Band bottom of a base-centred orthorhombic array of quantum dots with space group Cmce

A particle in the infinite continuum has H = −∇²/(4π²) + V. The cell is spanned by perpendicular vectors of lengths 1, 0.8 and 1.25, with the extra translation (1/2, 1/2, 0). With centres in fractional coordinates, V = −2 in cubes of side 0.26 (parallel to the axes) centred at (0, 0.1, 0.15), (0, 0.4, 0.65), (0, 0.6, 0.35) and (0, 0.9, 0.85); and V = 0 elsewhere. Bound its least energy E₀.

Bounds are rounded outwards (lower ones down, upper ones up), and each term in a sum's upper bound is rounded up. Percentage widths come from the printed numbers.

The cubes fill f = 8×0.26³ ≈ 0.140608 of the cell. So ⟨V⟩ ≈ −0.28122, its variance is σ² ≈ 0.48335, and −2 ≤ E₀ ≤ −0.2812. Wave vectors are listed in the reciprocal basis, so exp(2πi G·r) is periodic for integers G = (h, j, l) with h + j even, and |G|² = h² + 1.5625j² + 0.64l². The ground state is periodic, and every wave but the constant has kinetic energy t = |G|² ≥ 0.64. Temple's bound fails, since 0.64 − 2 doesn't exceed ⟨V⟩. Capping all those t at 0.64 lowers H to 0.64 + V minus 0.64 times the projector on the constant. So E is a lower bound if 0.64 + V − E is positive, with harmonic mean at least 0.64. At E = −1.4815 that mean is 1/(0.140608/0.1215 + 0.859392/2.1215) ≈ 0.64006.

The Fourier coefficients are V(G) = V f F S, where F is the product of sin x/x at x = π × side × each Cartesian component of G, and S is the mean of exp(−2πi G·r) over the centres. Let w sum |V(G)|² over a set of equivalent G, so that by Parseval the w total σ². Among the first shells, it vanishes for (0, 0, 1), (1, 1, 0), (2, 0, 1) and (0, 0, 3). Off the constant, H ≥ t − 2, so by the Schur complement any E below −1.36 with Σ w/(t − 2 − E) ≤ ⟨V⟩ − E is a lower bound. Try E = −1.3601, with F and w calculated from unrounded values:

G | count | t | F | S | w | w/(t − 0.6399) ≤
(0, 0, 2) | 2 | 2.56 | 0.739 | −0.309 | 0.00824 | 0.00430
(1, 1, 1) | 8 | 3.2025 | 0.693 | 0.476 | 0.06878 | 0.02684
(2, 0, 0) | 2 | 4 | 0.611 | 1 | 0.05903 | 0.01757
(1, 1, 2) | 8 | 5.1225 | 0.551 | −0.559 | 0.05992 | 0.01337

The remaining 0.2874, or 59% of σ², has t ≥ 6.25 and adds at most 0.05123. The total, 0.11331, is under ⟨V⟩ − E ≥ 1.07888, so E₀ ≥ −1.3601, which beats −1.4815.

Now keep all waves below t = Λ, and write [g] for a function's matrix in them. Schur's bound subtracts ([V²] − [V]²)/(Λ − 2 − E) from [V]. Capping the kinetic energy at Λ replaces [V] by [1/(Λ + V − E)]⁻¹ − Λ + E, since a positive g is at least [1/g]⁻¹. Either way, E is a lower bound if t plus that matrix has no eigenvalue below E.

waves | Λ | Ritz (upper) | Schur | capped | width/(⟨V⟩ − E₀) | time
1 | 0.640 | −0.28 | −1.71 | −1.49 | 1411% | 3 ms
17 | 4 | −0.30 | −0.51 | −0.47 | 198% | 4 ms
43 | 8.32 | −0.347 | −0.402 | −0.394 | 55% | 5 ms
157 | 17.6 | −0.364 | −0.377 | −0.376 | 14% | 27 ms
399 | 33.3 | −0.3656 | −0.3708 | −0.3707 | 5.9% | 0.2 s
979 | 61.6 | −0.3670 | −0.3689 | −0.3688 | 2.1% | 2.0 s

So −0.3688 ≤ E₀ ≤ −0.3670. The table's percentages take ⟨V⟩ − E₀ as 0.08578. From 157 waves on, the width falls about as Λ^−1.5. The Ritz state has kinetic energy 0.10, and 24% of its weight in the cubes, which fill 14%.

Second-order perturbation theory has Σw/t ≈ 0.00322 + 0.02148 + 0.01476 + 0.01170, plus at most 0.04599. Its energy, in [−0.3784, −0.3323], isn't placed on either side of E₀ by these bounds.

At other strengths:

V scaled by | ⟨V⟩ | capped, one wave | E₀ from 399 waves
−1 | 0.2812 | 0.0700 | [0.2227, 0.2255]
0.25 | −0.0703 | −0.1534 | [−0.07504, −0.07478]
1 | −0.2812 | −1.4815 | [−0.3707, −0.3656]
4 | −1.1249 | −7.4566 | [−3.28, −3.15]